Sharing the kinetic energy among the terms of the potential 0.25√r + r³

In the continuum in three dimensions, H = −∇² + V(r) (ħ = 1, mass ½), with V(r) = 0.25√r + r³. Bound the lowest level E for ℓ = 0, ℓ = 2 and ℓ = 4 by splitting H into two one-term problems. Errors, in brackets, are relative to the kinetic energy.

Bounds are rounded outwards (lower ones down, upper ones up), and the scaled levels ε are rounded down. Errors come from the printed numbers.

Give each term a share x of T = −∇². The lowest level of a sum is at least the sum of the lowest levels, which by scaling are 0.25^(4/5) x^(1/5) ε for 0.25√r and x^(3/5) ε for r³. Each ε is the level for coefficients of unit size. It depends on λ, where the centrifugal term is (λ² − ¼)/r². Validated node counts bound ε from below. The best shares make ⟨T⟩ equal in the pieces' own ground states. Next, λ²/r² can have its own shares y, so that a piece's kinetic part is proportional to x(−d²/dr² − 1/(4r²)) + yλ²/r², and its own λ is λ√(y/x). The best y make the pieces agree on ⟨1/r²⟩ too. Moments are uncertified, as is a piece's slack, which is its energy in the true state minus its lowest level. Errors are measured from the middle of the true level's interval.

For ℓ = 0, λ = 0.5, and the true level has 3.690678 < E < 3.690679, ⟨T⟩ ≈ 2.09 and ⟨1/r²⟩ ≈ 2.65. With ε = 1.83339 and 3.45056, equal shares give 0.527 + 2.277, or E ≥ 2.80 (43%), and ⟨T⟩ ≈ 0.211 and 2.73. Shares 0.0283 and 0.9717 give 0.29646 + 3.39163, or E ≥ 3.6880 (0.13%), with ⟨T⟩ ≈ 2.10 and 2.09, and ⟨1/r²⟩ ≈ 3.19 and 2.64. With both kinds of share:
term | x | y | own λ | ε | level | ⟨1/r²⟩ | share of slack
0.25√r | 0.023 | 0.0403 | 0.66185 | 1.92063 | 0.29795 | 2.66 | 97%
r³ | 0.977 | 0.9597 | 0.49555 | 3.43896 | 3.39128 | 2.65 | 3%
This sums to E ≥ 3.6892 (0.071%), so y removes 45% of the error. The radial function exp(−½(r/b)²) has ⟨H⟩ ≈ 1.5/b² + 0.259263√b + 2.25676b³. At b = 0.845 that is 2.1008 + 0.2383 + 1.3616, so E ≤ 3.701 (0.49%). The radial function exp(−½(r/b)^2.2) has ⟨H⟩ ≈ 1.75163/b² + 0.2507493√b + 1.77431b³. At b = 0.914 that is 2.096766 + 0.239725 + 1.354778, so E ≤ 3.69127 (0.028%).

For ℓ = 2, λ = 2.5, and the true level has 9.447005 < E < 9.447006, ⟨T⟩ ≈ 5.52 and ⟨1/r²⟩ ≈ 0.613. With ε = 2.65756 and 9.14901, equal shares give 0.763 + 6.036, or E ≥ 6.79 (48%), and ⟨T⟩ ≈ 0.305 and 7.24. Shares 0.0134 and 0.9866 give 0.3700463 + 9.0752536, or E ≥ 9.4452 (0.033%), with ⟨T⟩ ≈ 5.52 and 5.52, and ⟨1/r²⟩ ≈ 0.669 and 0.613. With both kinds of share:
term | x | y | own λ | ε | level | ⟨1/r²⟩
0.25√r | 0.0083 | 0.0157 | 3.4384 | 2.93742 | 0.371650 | 0.615
r³ | 0.9917 | 0.9843 | 2.4907 | 9.12055 | 9.075054 | 0.613
This sums to E ≥ 9.44670 (0.0055%), so y removes 83% of the error. The radial function r² exp(−½(r/b)^2.2) has ⟨H⟩ ≈ 4.3403164/b² + 0.316152√b + 5.206034b³. At b = 0.887 that is 5.516634 + 0.297754 + 3.633104, so E ≤ 9.44750 (0.0090%).

For ℓ = 4, λ = 4.5, and the true level has 15.866163 < E < 15.866164, ⟨T⟩ ≈ 9.35 and ⟨1/r²⟩ ≈ 0.371. With ε = 3.21233 and 15.5358, equal shares give 0.922 + 10.250, or E ≥ 11.17 (50%), and ⟨T⟩ ≈ 0.369 and 12.3. Shares 0.00879 and 0.99121 give 0.41112 + 15.45372, or E ≥ 15.8648 (0.015%), with ⟨T⟩ ≈ 9.35 and 9.35, and ⟨1/r²⟩ ≈ 0.392 and 0.371. With both kinds of share:
term | x | y | own λ | ε | level | ⟨1/r²⟩
0.25√r | 0.005 | 0.00975 | 6.2839 | 3.60789 | 0.4124766 | 0.371
r³ | 0.995 | 0.99025 | 4.4892 | 15.5001 | 15.4535531 | 0.371
This sums to E ≥ 15.86602 (0.0015%), so y removes 89% of the error. The radial function r⁴ exp(−½(r/b)^2.2) has ⟨H⟩ ≈ 7.070315/b² + 0.354031√b + 9.408167b³. At b = 0.869 that is 9.362659 + 0.330028 + 6.173968, so E ≤ 15.86666 (0.0053%).